Choosing moments to bound the energy of a seven-site cluster with 10 bonds in the Hubbard model

The seven sites have one orbital each, and the 10 bonds are 1–2–3–4–5–6, 1–4, 1–6, 1–7, 3–5 and 3–6. The Hamiltonian is H = −t Σ hᵢⱼ + U Σ nᵢ↑nᵢ↓, where hᵢⱼ = Σσ (c†ᵢσ cⱼσ + h.c.) hops along a bond. Here t = 1 and U = 8, so energies are in units of t.

E₀ is the lowest energy of this finite lattice model with eight electrons. Which of 10 families of constraints raise a lower bound on it most?

Bounds are rounded outwards (lower ones down, upper ones up). Unless stated otherwise, gaps and percentages come from the printed numbers.

The one-electron levels are −3.138, −1.097, −0.281, 0, 0.614, 1.288 and 2.614, so eight free electrons close a shell below a gap of 0.614, at a total of −9.03. With the interaction, the best determinant found, with Sᶻ = 2, gives E₀ ≤ 4.407, and a Lanczos vector of spin 1 over 1225 determinants gives E₀ ≤ 3.748. Their difference, 0.659, serves as the correlation energy.

A ground state makes the matrix ⟨A†B⟩ positive semidefinite for A, B in any list of operators, and has ⟨A†(Σnᵢ − 8)⟩ = 0, so the least ⟨H⟩ under these conditions is a lower bound. The first list has 1, cᵢσ, nᵢ, nᵢ↑nᵢ↓, cᵢ↑cᵢ↓, the spins Sᵢ and their adjoints. Averaging over spin rotations and the symmetry (4↔6) leaves 123 unknown moments, and the bound is −0.928. No state has the optimal moments found. They make site 1 empty, single and double with probabilities p₀ = 0.000, p₁ = 1.000 and p₂ = 0.000, for which Cauchy–Schwarz limits √(⟨h₁₂⟩² + ⟨h₁₄⟩² + ⟨h₁₆⟩² + ⟨h₁₇⟩²) to √(8p₁)(√p₀ + √p₂) = 0.00, yet they have √(0.871² + 0.479² + 0.479² + 1.651²) = 1.99.

At site 4 the equations of motion are
  [c₄↑, H] = −c₁↑ − c₃↑ − c₅↑ + 8n₄↓c₄↑,
  [n₄↓c₄↑, H] = 8n₄↓c₄↑ − (n₄↓c₁↑ − S⁻₄c₁↓ + c†₁↓c₄↑c₄↓) − (n₄↓c₃↑ − S⁻₄c₃↓ + c†₃↓c₄↑c₄↓) − (n₄↓c₅↑ − S⁻₄c₅↓ + c†₅↓c₄↑c₄↓).
They suggest some of these 10 candidates, each taken together with adjoints, spin-rotated images and i ↔ j:
- Hubbard operators: nᵢ↓cᵢ↑ on the 7 sites
- bond hops: c†ᵢσ cⱼσ′ on the 10 bonds
- spin-dressed electrons: Sᶻᵢcⱼ↑ + S⁻ᵢcⱼ↓ on the 10 bonds
- charge-dressed electrons: nᵢcⱼ↑ on the 10 bonds
- spin-3/2 operators: S⁺ᵢcⱼ↓ on the 10 bonds
- spin-dressed Hubbard operators: Sᶻᵢ(nⱼ↓ − ½)cⱼ↑ + S⁻ᵢ(nⱼ↑ − ½)cⱼ↓ on the 10 bonds
- distant pair dressings: c†ₖ↓cᵢ↑cᵢ↓ on the 9 pairs i, k two bonds apart
- distant hops: c†ᵢσ cₖσ′ on the 9 pairs i, k two bonds apart
- two-site density matrices: ρ ⪰ 0 on the 10 bonds
- three-site density matrices: ρ ⪰ 0 on the 18 connected triples

Each round tries every candidate left. The table gives the share of the remaining gap that it closes, and the best is kept. A row ends when its family is kept. We stop after six rounds. Figures for sets whose bounds aren't printed use unrounded values.

candidate | round 1 | round 2 | round 3 | round 4 | round 5 | round 6
Hubbard operators | 66% | 47%
bond hops | 51% | 25% | 5% | 0.2% | <0.1% | 1%
spin-dressed electrons | 0% | 30% | 38%
charge-dressed electrons | 24% | 4% | 7% | 8% | 6% | 6%
spin-3/2 operators | 0% | 2% | 0.2% | 1% | <0.1% | <0.1%
spin-dressed Hubbard operators | 0% | 11% | 20% | 32%
distant pair dressings | 10% | 0.1% | 7% | 9% | 8%
distant hops | 8% | 2% | <0.1% | 0% | 0% | 0.1%
two-site density matrices | 35% | 0% | 0% | 0% | 0% | 0%
three-site density matrices | 67%

round | added | moments | largest block | seconds for the kept set | E₀ ≥ | gap/correlation energy
1 | three-site density matrices | 902 | 12 | 0.9 | 2.222 | 232%
2 | Hubbard operators | 908 | 12 | 1.1 | 2.940 | 123%
3 | spin-dressed electrons | 996 | 26 | 1.3 | 3.247 | 76%
4 | spin-dressed Hubbard operators | 1188 | 40 | 1.6 | 3.406 | 52%
5 | distant pair dressings | 1514 | 53 | 4.0 | 3.435 | 47%
6 | charge-dressed electrons | 1906 | 67 | 4.7 | 3.454 | 45%

The spin-dressed electrons work together with the three-site density matrices: they raise the bound by under 0.001 in round 1, but by 0.464 in round 2. Once the three-site density matrices are in, the gain from Hubbard operators falls from 3.101 to 0.718. Leaving one family out of the final set multiplies its gap by 1.43 (three-site density matrices), 2.8 (Hubbard operators), 1.86 (spin-dressed electrons), 1.42 (spin-dressed Hubbard operators), 1.10 (distant pair dressings) and 1.06 (charge-dressed electrons).

Here are some uncertified moments of the optima found, beside the symmetry-averaged trial state's.

moment | round 1 | round 2 | round 6 | trial state
⟨n₁⟩ | 1.164 | 1.177 | 1.167 | 1.187
⟨n₂⟩ | 1.157 | 1.146 | 1.137 | 1.148
⟨n₃⟩ | 1.139 | 1.173 | 1.172 | 1.189
⟨n₄⟩ | 1.158 | 1.141 | 1.150 | 1.109
⟨n₅⟩ | 1.155 | 1.162 | 1.162 | 1.200
⟨n₁↑n₁↓⟩ | 0.212 | 0.223 | 0.207 | 0.224
⟨n₂↑n₂↓⟩ | 0.178 | 0.165 | 0.158 | 0.168
⟨n₃↑n₃↓⟩ | 0.174 | 0.203 | 0.204 | 0.220
⟨n₄↑n₄↓⟩ | 0.181 | 0.162 | 0.172 | 0.134
⟨n₅↑n₅↓⟩ | 0.181 | 0.182 | 0.186 | 0.223
⟨h₁₂⟩ | 0.832 | 0.688 | 0.611 | 0.437
⟨h₁₄⟩ | 0.828 | 0.665 | 0.587 | 0.610
⟨h₁₇⟩ | 0.795 | 0.825 | 0.743 | 0.692
⟨h₂₃⟩ | 0.853 | 0.769 | 0.776 | 0.940
⟨h₃₄⟩ | 0.634 | 0.509 | 0.440 | 0.302
⟨S₁·S₂⟩ | −0.290 | −0.133 | −0.144 | −0.010
⟨S₁·S₄⟩ | −0.266 | −0.149 | −0.132 | −0.181
⟨S₁·S₇⟩ | −0.376 | −0.434 | −0.348 | −0.306
⟨S₂·S₃⟩ | −0.346 | −0.283 | −0.274 | −0.421

The mean occupations per one-electron orbital, each rounded on its own, are:

level | round 1 | round 2 | round 6 | trial state
−3.138 | 1.976 | 1.926 | 1.866 | 1.826
−1.097 | 1.690 | 1.721 | 1.659 | 1.681
−0.281 | 1.661 | 1.506 | 1.492 | 1.515
0.000 | 1.310 | 1.218 | 1.238 | 1.000
0.614 | 0.806 | 0.800 | 0.835 | 1.054
1.288 | 0.548 | 0.556 | 0.563 | 0.530
2.614 | 0.009 | 0.273 | 0.348 | 0.394

With the multipliers checked in interval arithmetic, the families kept give 3.454 ≤ E₀ ≤ 3.748. For other values of U, here is the bracket with the first list and Hubbard operators, and the share of it that one more family closes.

U | −8 | −2 | 1 | 2 | 4 | 16
E₀ ≤ | −34.818 | −14.387 | −6.755 | −4.753 | −1.425 | 12.453
E₀ ≥ | −35.654 | −14.703 | −6.903 | −5.250 | −2.524 | 10.717
bond hops | 0.1% | 1% | 8% | 2% | 2% | 4%
spin-dressed electrons | 12% | 32% | 70% | 62% | 55% | 59%
charge-dressed electrons | 46% | 43% | 30% | 18% | 15% | 28%
spin-3/2 operators | 0% | 0% | 0% | 0% | 0% | 0%
spin-dressed Hubbard operators | 12% | 15% | 13% | 9% | 12% | 33%
distant pair dressings | 8% | 20% | 13% | 10% | 8% | 3%
distant hops | 0% | 0% | 0% | 2% | 2% | 1%
two-site density matrices | 4% | 3% | 12% | 7% | 10% | 41%
three-site density matrices | 48% | 38% | 38% | 40% | 41% | 60%